From DQG towards DQG+T1+T2, one inequality at a time: H₃S⁺ with S–H1 at 2.3 Å, (8e, 7o)

The model geometry is C3v, with these bond lengths in Å: each S–H 1.36. Angle: H1–S–H2 95°. From there S–H1 is set to 2.3 Å, the pieces moving rigidly. H is the Coulomb Hamiltonian of 8 electrons in the 7 natural orbitals of a ¹A′ CASSCF/cc-pVDZ solution, with 5 inner orbitals (4 a′, 1 a″) kept full. This finite model is defined by its integrals in double precision, and its lower bounds say nothing about the continuum.

Orbitals (Cs labels; main atomic weights):
1 (a′): on S; S 3s 86%, H2/H3 1s 9%
2 (a′): σ(S–H2, S–H3); S 3p 68%, H2/H3 1s 29%
3 (a″): σ(S–H2, S–H3); S 3p 55%, H2/H3 1s 42%
4 (a′): σ(S–H1); S 3p 63%, H1 1s 37%
5 (a′): σ*(S–H1); H1 1s 61%, S 3p 36%
6 (a″): σ*(S–H2, S–H3); H2/H3 1s 53%, S 3p 43%
7 (a′): σ*(S–H2, S–H3); H2/H3 1s 53%, S 3p 25%

The determinant Φ with occupations |2222000⟩ lies at −398.8332 hartree. E is H's lowest singlet eigenvalue, in millihartree (mEh) from there, and −E will be called the correlation energy. Starting from the DQG lower bound, how much does each short violated inequality of type T1 or T2 buy?

Energy bounds are rounded outwards (lower ones down, upper ones up). The gaps and percentages that follow come from the printed numbers.

⟨H⟩ is linear in the one- and two-electron density matrices (the moments), so its minimum under conditions that every state obeys is a lower bound, here certified in interval arithmetic. The minimizing moments are called the optimum. With annihilators a, occupations n = a†a and their total N, ⟨B†B⟩ ≥ 0 for any linear combination B of monomials aa (D), a†a† (Q) or a†a (G). For aaa (T1) or a†aa (T2), the three-electron terms cancel in ⟨B†B + BB†⟩ ≥ 0. The moments are spin-invariant, and obey the sum rules ⟨X(N − 8)⟩ = ⟨XS_z⟩ = 0 for X = 1 or a†a.

Full CI (260 ¹A′ functions) gives a state Ψ with the leading weights |2222000⟩ 0.858, |2220200⟩ 0.111, |2112011⟩ 0.0088, |2202020⟩ 0.0052, |2022002⟩ 0.0025, |2022020⟩ 0.0024 and occupations 1.994, 1.977, 1.971, 1.767, 0.234, 0.033, 0.025. Ψ proves E ≤ −99.3748 and is numerically exact, so a lower bound's gap to that is its own slack. DQG gives E ≥ −108.18, a gap of 8.9% of the correlation energy, and DQG+T1+T2 gives E ≥ −99.4874 (0.11%, in 1.6 s). Each step below finds a few monomials that expose a violation in the last optimum, imposes the condition on all their combinations (a small block of its matrix), and minimizes again. Progress is given as a share of the way from DQG to DQG+T1+T2. Moments are uncertified, and those of the DQG optimum include the occupations 1.985, 1.971, 1.967, 1.766, 0.246, 0.037, 0.028.

Step 1. The optimum violates T2 on orbitals 3 [σ(S–H2, S–H3)], 4 [σ(S–H1)], 5 [σ*(S–H1)] and 6 [σ*(S–H2, S–H3)]. Take B₁ = a†₆↓a₅↓a₅↑ and B₂ = a†₃↓a₅↑a₄↓ (braces are anticommutators).
rounded mean of | Ψ | DQG
{B₁†, B₁} = n₅↑n₅↓(1−n₆↓) + (1−n₅↑)(1−n₅↓)n₆↓ = n₆↓ + n₅↑n₅↓ − n₅↑n₆↓ − n₅↓n₆↓ | 0.1264 | 0.1155
{B₂†, B₂} = (1−n₃↓)n₄↓n₅↑ + n₃↓(1−n₄↓)(1−n₅↑) | 0.0016 | 0.0000
{B₁†, B₂} = −[n₅↑ + (1−n₅↑)]a†₃↓a†₅↓a₆↓a₄↓ = −a†₃↓a†₅↓a₆↓a₄↓ | −0.0087 | −0.0148
In the last column B₂ has a mean square of about zero, which by Cauchy–Schwarz leaves no room for such a cross term. For B = B₁ + 5B₂, ⟨B†B + BB†⟩ = 0.1155 + 25×0.0000 − 10×0.0148 = −0.0325, against 0.0794 in Ψ. Then E ≥ −108.14, up by 0.04, and 0.5% of the way.

Step 2. The optimum violates T2 on orbitals 2, 3 [σ(S–H2, S–H3)] and 5 [σ*(S–H1)]. Take B₁ = a†₂↓a₅↑a₃↑ and B₂ = a†₃↓a₅↑a₂↑.
rounded mean of | Ψ | after step 1
{B₁†, B₁} = (1−n₂↓)n₃↑n₅↑ + n₂↓(1−n₃↑)(1−n₅↑) = n₂↓ − n₂↓n₃↑ − n₂↓n₅↑ + n₃↑n₅↑ | 0.0088 | 0.0086
{B₂†, B₂} = n₂↑(1−n₃↓)n₅↑ + (1−n₂↑)n₃↓(1−n₅↑) | 0.0071 | 0.0039
{B₁†, B₂} = −[n₅↑ + (1−n₅↑)]a†₃↑a†₃↓a₂↓a₂↑ = −a†₃↑a†₃↓a₂↓a₂↑ | −0.0066 | −0.0075
In the last column the cross term's size exceeds the Cauchy–Schwarz limit √(0.0086×0.0039) = 0.0058. For B = B₁ + B₂, ⟨B†B + BB†⟩ = 0.0086 + 0.0039 − 2×0.0075 = −0.0025, against 0.0027 in Ψ. Then E ≥ −108.08, up by 0.06, and 1.2% of the way.

Step 3. The optimum violates T2 on orbitals 2, 3 [σ(S–H2, S–H3)] and 6, 7 [σ*(S–H2, S–H3)]. Take B₁ = a†₂↓a₇↓a₃↑ and B₂ = a†₃↓a₆↓a₃↑.
rounded mean of | Ψ | after step 2
{B₁†, B₁} = (1−n₂↓)n₃↑n₇↓ + n₂↓(1−n₃↑)(1−n₇↓) = n₂↓ − n₂↓n₃↑ − n₂↓n₇↓ + n₃↑n₇↓ | 0.0100 | 0.0089
{B₂†, B₂} = n₃↑(1−n₃↓)n₆↓ + (1−n₃↑)n₃↓(1−n₆↓) | 0.0059 | 0.0039
{B₁†, B₂} = −[n₃↑ + (1−n₃↑)]a†₃↓a†₇↓a₆↓a₂↓ = −a†₃↓a†₇↓a₆↓a₂↓ | −0.0069 | −0.0073
In the last column the cross term's size exceeds the Cauchy–Schwarz limit √(0.0089×0.0039) = 0.0059. For B = B₁ + B₂, ⟨B†B + BB†⟩ = 0.0089 + 0.0039 − 2×0.0073 = −0.0018, against 0.0021 in Ψ. Then E ≥ −108.03, up by 0.05, and 1.7% of the way.

Step 4. The optimum violates T1 on orbitals 1 [on S], 2, 3 [σ(S–H2, S–H3)] and 6, 7 [σ*(S–H2, S–H3)]. Take B₁ = a₆↓a₂↑a₁↑ and B₂ = a₇↓a₃↑a₁↑.
rounded mean of | Ψ | after step 3
{B₁†, B₁} = n₁↑n₂↑n₆↓ + (1−n₁↑)(1−n₂↑)(1−n₆↓) = 1 − n₁↑ − n₂↑ − n₆↓ + n₁↑n₂↑ + n₁↑n₆↓ + n₂↑n₆↓ | 0.0093 | 0.0069
{B₂†, B₂} = n₁↑n₃↑n₇↓ + (1−n₁↑)(1−n₃↑)(1−n₇↓) | 0.0064 | 0.0048
{B₁†, B₂} = [n₁↑ + (1−n₁↑)]a†₂↑a†₆↓a₇↓a₃↑ = a†₂↑a†₆↓a₇↓a₃↑ | 0.0068 | 0.0069
In the last column the cross term's size exceeds the Cauchy–Schwarz limit √(0.0069×0.0048) = 0.0058. For B = B₁ − B₂, ⟨B†B + BB†⟩ = 0.0069 + 0.0048 − 2×0.0069 = −0.0021, against 0.0021 in Ψ. Then E ≥ −107.87, up by 0.16, and 3.6% of the way.

Step 5. The optimum violates T1 on orbitals 1 [on S], 2, 3 [σ(S–H2, S–H3)] and 6, 7 [σ*(S–H2, S–H3)]. Take B₁ = a₇↓a₂↑a₁↑ and B₂ = a₆↓a₃↑a₁↑.
rounded mean of | Ψ | after step 4
{B₁†, B₁} = n₁↑n₂↑n₇↓ + (1−n₁↑)(1−n₂↑)(1−n₇↓) = 1 − n₁↑ − n₂↑ − n₇↓ + n₁↑n₂↑ + n₁↑n₇↓ + n₂↑n₇↓ | 0.0056 | 0.0065
{B₂†, B₂} = n₁↑n₃↑n₆↓ + (1−n₁↑)(1−n₃↑)(1−n₆↓) | 0.0060 | 0.0015
{B₁†, B₂} = [n₁↑ + (1−n₁↑)]a†₂↑a†₇↓a₆↓a₃↑ = a†₂↑a†₇↓a₆↓a₃↑ | 0.0050 | 0.0043
In the last column the cross term's size exceeds the Cauchy–Schwarz limit √(0.0065×0.0015) = 0.0031. For B = B₁ − 2B₂, ⟨B†B + BB†⟩ = 0.0065 + 4×0.0015 − 4×0.0043 = −0.0047, against 0.0096 in Ψ. Then E ≥ −107.81, up by 0.06, and 4.3% of the way.

Step 6. The optimum violates T2 on orbitals 3 [σ(S–H2, S–H3)], 4 [σ(S–H1)], 5 [σ*(S–H1)] and 6 [σ*(S–H2, S–H3)]. Take B₁ = a†₆↓a₅↓a₅↑, B₂ = a†₃↑a₅↑a₄↑ and B₃ = a†₃↓a₅↑a₄↓.
rounded mean of | Ψ | after step 5
{B₁†, B₁} = n₅↑n₅↓(1−n₆↓) + (1−n₅↑)(1−n₅↓)n₆↓ = n₆↓ + n₅↑n₅↓ − n₅↑n₆↓ − n₅↓n₆↓ | 0.1264 | 0.1172
{B₂†, B₂} = (1−n₃↑)n₄↑n₅↑ + n₃↑(1−n₄↑)(1−n₅↑) | 0.0017 | 0.0025
{B₃†, B₃} = (1−n₃↓)n₄↓n₅↑ + n₃↓(1−n₄↓)(1−n₅↑) | 0.0016 | 0.0022
{B₁†, B₂} = −[n₅↑ + (1−n₅↑)]a†₃↑a†₅↓a₆↓a₄↑ = −a†₃↑a†₅↓a₆↓a₄↑ | −0.0081 | −0.0155
{B₁†, B₃} = −[n₅↑ + (1−n₅↑)]a†₃↓a†₅↓a₆↓a₄↓ = −a†₃↓a†₅↓a₆↓a₄↓ | −0.0087 | −0.0159
{B₂†, B₃} = −[n₅↑ + (1−n₅↑)]a†₃↓a†₄↑a₄↓a₃↑ = −a†₃↓a†₄↑a₄↓a₃↑ | 0.0007 | 0.0004
For B = B₁ + 3B₂ + 3B₃, the last column gives ⟨B†B + BB†⟩ = 0.1172 + 9×0.0025 + 9×0.0022 − 6×0.0155 − 6×0.0159 + 18×0.0004 = −0.0217, against 0.0679 in Ψ. Then E ≥ −107.76, up by 0.05, and 4.8% of the way.

Step 7. The optimum violates T1 on orbitals 1 [on S], 2, 3 [σ(S–H2, S–H3)] and 7 [σ*(S–H2, S–H3)]. Take B₁ = a₇↓a₃↑a₁↑ and B₂ = a₇↓a₃↑a₂↑.
rounded mean of | Ψ | after step 6
{B₁†, B₁} = n₁↑n₃↑n₇↓ + (1−n₁↑)(1−n₃↑)(1−n₇↓) = 1 − n₁↑ − n₃↑ − n₇↓ + n₁↑n₃↑ + n₁↑n₇↓ + n₃↑n₇↓ | 0.0064 | 0.0057
{B₂†, B₂} = n₂↑n₃↑n₇↓ + (1−n₂↑)(1−n₃↑)(1−n₇↓) | 0.0018 | 0.0014
{B₁†, B₂} = [n₃↑n₇↓ − (1−n₃↑)(1−n₇↓)]a†₁↑a₂↑ = −(1 − n₃↑ − n₇↓)a†₁↑a₂↑ | 0.0013 | 0.0037
In the last column the cross term's size exceeds the Cauchy–Schwarz limit √(0.0057×0.0014) = 0.0028. For B = B₁ − 2B₂, ⟨B†B + BB†⟩ = 0.0057 + 4×0.0014 − 4×0.0037 = −0.0035, against 0.0084 in Ψ. Then E ≥ −107.73, up by 0.03, and 5.2% of the way.

Step 8. The optimum violates T2 on orbitals 3 [σ(S–H2, S–H3)], 4 [σ(S–H1)], 5 [σ*(S–H1)] and 6, 7 [σ*(S–H2, S–H3)]. Take B₁ = a†₆↓a₅↑a₃↑, B₂ = a†₇↓a₇↑a₄↑ and B₃ = a†₆↓a₆↑a₄↑, with {B₁†, B₂} = 0.
rounded mean of | Ψ | after step 7
{B₁†, B₁} = n₃↑n₅↑(1−n₆↓) + (1−n₃↑)(1−n₅↑)n₆↓ = n₆↓ + n₃↑n₅↑ − n₃↑n₆↓ − n₅↑n₆↓ | 0.1213 | 0.1192
{B₂†, B₂} = n₄↑n₇↑(1−n₇↓) + (1−n₄↑)(1−n₇↑)n₇↓ | 0.0062 | 0.0046
{B₃†, B₃} = n₄↑n₆↑(1−n₆↓) + (1−n₄↑)(1−n₆↑)n₆↓ | 0.0059 | 0.0032
{B₁†, B₃} = [(1−n₆↓) + n₆↓]a†₃↑a†₅↑a₆↑a₄↑ = a†₃↑a†₅↑a₆↑a₄↑ | 0.0087 | 0.0155
{B₂†, B₃} = [n₄↑ + (1−n₄↑)]a†₆↓a†₇↑a₇↓a₆↑ = a†₆↓a†₇↑a₇↓a₆↑ | −0.0050 | −0.0036
For B = B₁ − 4B₂ − 6B₃, the last column gives ⟨B†B + BB†⟩ = 0.1192 + 16×0.0046 + 36×0.0032 − 12×0.0155 − 48×0.0036 = −0.0508, against 0.0885 in Ψ. Then E ≥ −107.67, up by 0.06, and 5.9% of the way.

Some later steps, taken in the same way:
step | type | the block's lowest eigenvalue | E ≥ | of the way | gap over −E
10 | T2 | −0.0022 | −107.47 | 8.2% | 8.1%
15 | T1 | −0.00089 | −107.10 | 12% | 7.8%
20 | T1 | −0.00044 | −106.97 | 14% | 7.6%
30 | T2 | −0.00016 | −106.79 | 16% | 7.5%
40 | T1 | −0.00067 | −106.65 | 18% | 7.3%

At step 10, withdrawing the block of step 1, 2, 3, 4, 5, 6, 7 or 8 would cost under 0.01, 0.02, 0.02, 0.10, 0.02, under 0.01, 0.01 or 0.13 mEh. After step 40, the whole matrices still have an eigenvalue of −0.0057 in T1 and −0.0078 in T2.